Ising model on the pyrochlore lattice, with J₁, J₂ and J₃

The infinite pyrochlore lattice has sites (0,0,0), (1,1,0), (1,0,1), (0,1,1), repeated with periods (2,2,0), (2,0,2) and (0,2,2), with metric R² = x² + y² + z². Each site has a spin σ = ±1, and H = Σ J σᵢσⱼ, counting each pair once, with couplings labelled by symmetry class.

class | R² | example | pairs per site
1 | 2 | (0,0,0) to (1,1,0) | 3
2 | 6 | (0,0,0) to (2,−1,1) | 6
3 | 8 | (0,0,0) to (−2,2,0), no site at its midpoint | 3

Bound the ground-state energy per site, E₀, for (J₁, J₂, J₃) = (3, 1, 1), (−5, 1, 1), (−1, 1, 1), (2, −2, 1), (2, 1, −1) and (3, −1, −1).

With spatial averages C = ⟨σᵢσⱼ⟩, the energy per site is E = 3J₁C₁ + 6J₂C₂ + 3J₃C₃. An inequality that holds in every state of a small cluster can be averaged over all the cluster's symmetry images. That makes it a linear constraint on these moments in any configuration, periodic or not. Below, a, b, c, … are the values on a cluster's sites, in order, and brackets give the classes of their pairs. Each step adds a constraint that the last optimum violates, and minimizes E again. The steps were picked from a wider search, with the final certificate known.

For (3, 1, 1), E = 9C₁ + 6C₂ + 3C₃. Term by term, E ≥ −18 at the moments (C₁, C₂, C₃) = (−1, −1, −1).
On the equilateral triangle a (0,0,0), b (1,1,0), c (1,0,1) [all pairs in class 1], ⟨(a+b+c)²⟩ = 3 + 6C₁ ≥ 1, as the sum is odd, so L₁ = 1 + 3C₁ ≥ 0. It was −2 at the last optimum; now linear programming gives E ≥ −12 at (−1/3, −1, −1).
On the equilateral triangle a (2,2,0), b (1,0,1), c (3,1,2) [all pairs in class 2], (a+b+c)² ≥ 1 gives L₂ = 1 + 3C₂ ≥ 0. It was −2; now E ≥ −8 at (−1/3, −1/3, −1).
On (0,0,0), (−2,2,0), (−2,0,2) [all pairs in class 3], (a+b+c)² ≥ 1 gives L₃ = 1 + 3C₃ ≥ 0. It was −2; now E ≥ −6 at (−1/3, −1/3, −1/3).
On a (1,1,0), b (2,2,0), c (1,0,1), d (0,1,1), e (2,0,2) [ab, ac, ad, cd, ce in class 1; ae, bc, bd, de in 2; be in 3], ⟨(a+b+c+d+e)²⟩ = 5 + 10C₁ + 8C₂ + 2C₃ ≥ 1, so L₄ = 2 + 5C₁ + 4C₂ + C₃ ≥ 0. It was −4/3; now E ≥ −4 at (−1/3, 0, −1/3).
The certificate is E + 4 = (1/2)L₁ + (1/2)L₃ + (3/2)L₄, in which no term is negative. From above, a search of periodic cells suggests σ = −1 only at (0,0,0), (1,5,0), (1,0,1), (3,2,1), (2,3,1), (0,5,1), (0,2,2), (1,3,2), with periods (2,0,2), (2,4,−2), (−2,4,2) (16-site cell). Per cell 32 of 48, 48 of 96 and 32 of 48 pairs are antiparallel, which matches the optimum, so E₀ = −4.
Relative to the ordering energy (a uniformly random configuration’s energy minus this one’s), 4, the gap went 350%, 200%, 100%, 50%, 0, and dropping one constraint reopens it to 25% (L₁), 25% (L₃) or 50% (L₄). For general couplings the multipliers are (2J₁ − 5J₂)/2 on L₁, (2J₃ − J₂)/2 on L₃ and 3J₂/2 on L₄. Varying J₂ alone, the proof holds for 0 ≤ J₂ ≤ 6/5. Below 0 the structure is beaten by σ = −1 only where 2x + y ≡ 0, 1 mod 4 (8-site cell), with moments (−1/3, 1/3, −1/3).

For (−5, 1, 1), E = −15C₁ + 6C₂ + 3C₃. With L₁ to L₄, E ≥ −18 at (1, −1/3, −1/3).
On (−1,−1,0), (0,0,0), (1,0,1) [ab, bc in 1; ac in 2], (a−b+c)² ≥ 1 gives L₅ = 1 − 2C₁ + C₂ ≥ 0. It was −4/3; now E ≥ −10 at (1, 1, −1/3).
On (2,−2,0), (0,0,0), (1,0,1) [bc in 1; ac in 2; ab in 3], (a+b−c)² ≥ 1 gives L₆ = 1 − C₁ − C₂ + C₃ ≥ 0. It was −4/3; now E ≥ −26/3 at (5/9, 1/9, −1/3).
On a (0,0,0), b (−3,1,0), c (−2,2,0), d (0,1,1), e (−2,0,2) [ad, bc in 1; be, cd, de in 2; ac, ae, ce in 3; ab, bd in a further class 4, with R² = 10], ⟨(a−b+c−d+e)²⟩ = 5 − 4C₁ − 6C₂ + 6C₃ ≥ 1, so L₇ = 2 − 2C₁ − 3C₂ + 3C₃ ≥ 0. It was −4/9; now E ≥ −17/2 at (1/2, 0, −1/3).
The certificate is E + 17/2 = (5/8)L₃ + (57/8)L₅ + (3/8)L₇. Take σ = −1 only at (0,0,0), (1,1,0), (2,2,0), (3,3,0), (1,0,1), (0,1,1), (3,2,1), (0,3,3), with periods (2,0,2), (2,4,−2), (−2,4,2) (16-site cell). Per cell 12 of 48, 48 of 96 and 32 of 48 pairs are antiparallel, which matches the optimum, so E₀ = −17/2.
Relative to the ordering energy, 17/2, the gap went 112%, 18%, 2.0%, 0, and dropping one constraint reopens it to 9.8% (L₃), 112% (L₅) or 2.0% (L₇). As C₂ = (1/4)L₃ + (1/4)L₅ − (1/4)L₇, any configuration within ε of E₀ has −(2/3)ε ≤ C₂ ≤ (2/5)ε.

For (−1, 1, 1), E = −3C₁ + 6C₂ + 3C₃. With L₁ to L₇, E ≥ −4 at (1/3, −1/3, −1/3).
The certificate is E + 4 = (3/2)L₂ + L₃ + (3/2)L₅. Take σ = −1 only where y ≡ 0, 3 mod 4 (8-site cell). Per cell 8 of 24, 32 of 48 and 16 of 24 pairs are antiparallel, which matches the optimum, so E₀ = −4.
Relative to the ordering energy, 4, dropping one constraint reopens the gap to 35% (L₂), 33% (L₃) or 50% (L₅). For general couplings the multipliers are (J₁ + 4J₂)/2 on L₂, J₃ on L₃ and −3J₁/2 on L₅. Varying J₂ alone, the proof holds for J₂ ≥ 1/4. Below 1/4 the structure is beaten by σ = −1 only at (0,0,0), (1,1,0), (2,2,0), (3,3,0), (1,0,1), (0,1,1), (3,2,1), (0,3,3), with periods (2,0,2), (2,4,−2), (−2,4,2) (16-site cell), with moments (1/2, 0, −1/3).

For (2, −2, 1), E = 6C₁ − 12C₂ + 3C₃. With L₁ to L₇, E ≥ −41/3 at (−1/3, 1, 1/9).
On (0,0,0), (1,1,0), (2,−1,1) [ab in 1; ac, bc in 2], (a+b−c)² ≥ 1 gives L₈ = 1 + C₁ − 2C₂ ≥ 0. It was −4/3; now E ≥ −7 at (−1/3, 1/3, −1/3).
The certificate is E + 7 = L₃ + 6L₈. Take σ = −1 only where 2x + y ≡ 0, 1 mod 4 (8-site cell). Per cell 16 of 24, 16 of 48 and 16 of 24 pairs are antiparallel, which matches the optimum, so E₀ = −7.
Relative to the ordering energy, 7, the gap went 95%, 0, and dropping one constraint reopens it to 9.5% (L₃) or 95% (L₈). The simpler choice of σ = +1 everywhere has moments (1, 1, 1), so the certificate's nonzero term is L₃ = 4, and it lies 4 above the lower bound.

For (2, 1, −1), E = 6C₁ + 6C₂ − 3C₃. With L₁ to L₈, E ≥ −7 at (−1/3, −1/3, 1).
The certificate is E + 7 = 2L₁ + 2L₂ + 3(1 − C₃). Take σ = −1 only where y ≡ 0 mod 2 (4-site cell). Per cell 8 of 12, 16 of 24 and 0 of 12 pairs are antiparallel, which matches the optimum, so E₀ = −7.
Relative to the ordering energy, 7, dropping one constraint reopens the gap to 8.8% (L₂). Dropping just L₁ costs nothing. For general couplings the multipliers are J₁ on L₁, 2J₂ on L₂ and −3J₃ on (1 − C₃). Varying J₂ alone, the proof holds for J₂ ≥ 0.

For (3, −1, −1), E = 9C₁ − 6C₂ − 3C₃. With L₁ to L₈, E ≥ −8 at (−1/3, 1/3, 1).
On the sites of L₆, (b+c−a)² ≥ 1 gives L₉ = 1 + C₁ − C₂ − C₃ ≥ 0. It was −2/3; now E ≥ −6 at (−1/3, 1/3, 1/3).
On a (0,−1,−1), b (3,0,−1), c (3,−1,0), d (0,0,0), e (1,1,0), f (1,0,1) [ad, bc, de, df, ef in 1; ae, af, be, cf in 2; bf, ce in 3; ab, ac, bd, cd in 4], ⟨(d+e+2f−a−b−c)²⟩ = 9 + 10C₁ − 12C₂ − 6C₃ ≥ 1, so L₁₀ = 4 + 5C₁ − 6C₂ − 3C₃ ≥ 0. It was −2/3; now E ≥ −16/3 at (−1/3, 1/3, 1/9).
On a (1,1,0), b (2,2,0), c (1,0,1), d (0,1,1), e (3,2,1), f (2,0,2), g (0,2,2), k (1,2,3) [ab, ac, ad, be, cd, cf, dg, gk in 1; ae, af, ag, bc, bd, cg, df, dk, ef, fk in 2; bf, bg, ce, ck, ek, fg in 3; ak, bk, de, eg in 4], ⟨(a−b+2c+d−e+f−g−k)²⟩ = 11 + 14C₁ − 16C₂ − 8C₃ ≥ 1, so L₁₁ = 5 + 7C₁ − 8C₂ − 4C₃ ≥ 0. It was −4/9; now E ≥ −5 at (−1/3, 1/3, 0).
On a (2,0,−2), b (3,1,−2), c (3,0,−1), d (2,1,−1), e (3,−1,0), f (0,0,0), g (4,0,0), k (1,1,0), l (2,2,0), m (3,3,0), o (2,−1,1), p (1,0,1), r (0,1,1), s (4,1,1), t (3,2,1), u (2,3,1), v (2,0,2), w (3,1,2), add these lines, whose means follow the arrows:
  2(ab + ac + ad + bc + bd + cd + fk + fp + fr + kp + kr + lm + lt + lu + mt + mu + pr + tu) + dk + dl + eo + gs + kl + vw → 42C₁
  −(ak + bl + de + df + dg + dm + ko + ku + kv + lr + ls + lw) − 2(ck + cl + dp + dt + kt + lp) → −24C₂
  −(cp + ct + do + ds + ek + gl + kw + lv + pt) − 2(af + bm + ru) → −15C₃
  cv + cw + et + gp + ot + ps − (ap + bt + cf + cm + pu + rt) → 0, in class 4
Over 2¹⁸ states the least sum is −21, so L₁₂ = 7 + 14C₁ − 8C₂ − 5C₃ ≥ 0. It was −1/3; now E ≥ −24/5 at (−1/3, 1/3, −1/15).
The certificate is E + 24/5 = (3/5)L₈ + (3/5)L₁₂. Take σ = −1 only at (0,0,−4), (1,1,−4), (1,−1,−2), (−1,1,−2), (3,1,−2), (4,−1,−1), (3,0,−1), (−2,1,−1), (1,2,−1), (0,3,−1), (3,4,−1), (2,−2,0), (−1,−1,0), (−4,0,0), (0,0,0), (5,1,0), (−2,2,0), (2,2,0), (−1,3,0), (3,3,0), (1,5,0), (1,−4,1), (0,−3,1), (3,−2,1), (−2,−1,1), (−3,0,1), (0,1,1), (4,1,1), (1,4,1), (0,−2,2), (1,−1,2), (2,0,2), (−1,1,2), (4,2,2), (−3,3,2), (2,4,2), (−1,5,2), (2,−3,3), (4,−1,3), (−1,0,3), (3,0,3), (1,2,3), (5,2,3), (0,3,3), (2,5,3), (2,−2,4), (0,0,4), (1,1,4), (−2,2,4), (3,3,4), (0,4,4), (4,4,4), (−1,2,5), (2,3,5), with periods (6,6,0), (6,0,6), (0,6,6) (108-site cell). Per cell 216 of 324, 224 of 648 and 176 of 324 pairs are antiparallel, and the moments are (−1/3, 25/81, −7/81), so −24/5 ≤ E₀ ≤ −124/27. The gap, (3/5)·(4/81) + (3/5)·(8/27) = 28/135, comes from L₈ = 4/81 and L₁₂ = 8/27. The search did not close it.
Relative to the ordering energy, 124/27, the gap went 74%, 31%, 16%, 8.9%, 4.5%, and dropping one constraint widens it to 8.9% (L₈) or 8.9% (L₁₂). The simpler choice of σ = −1 only at (0,0,0), (2,2,0), (0,1,1), (3,2,1), (1,3,2), (0,3,3), (0,0,4), (1,1,4), with periods (2,0,2), (0,4,0), (4,0,−4) (16-site cell) has moments (−1/3, 1/6, 1/6), so the certificate's nonzero terms are L₈ = 1/3 and L₁₂ = 1/6, and it lies (3/5)·(1/3) + (3/5)·(1/6) = 3/10 above the lower bound.

The searches whose results were kept took 3 s.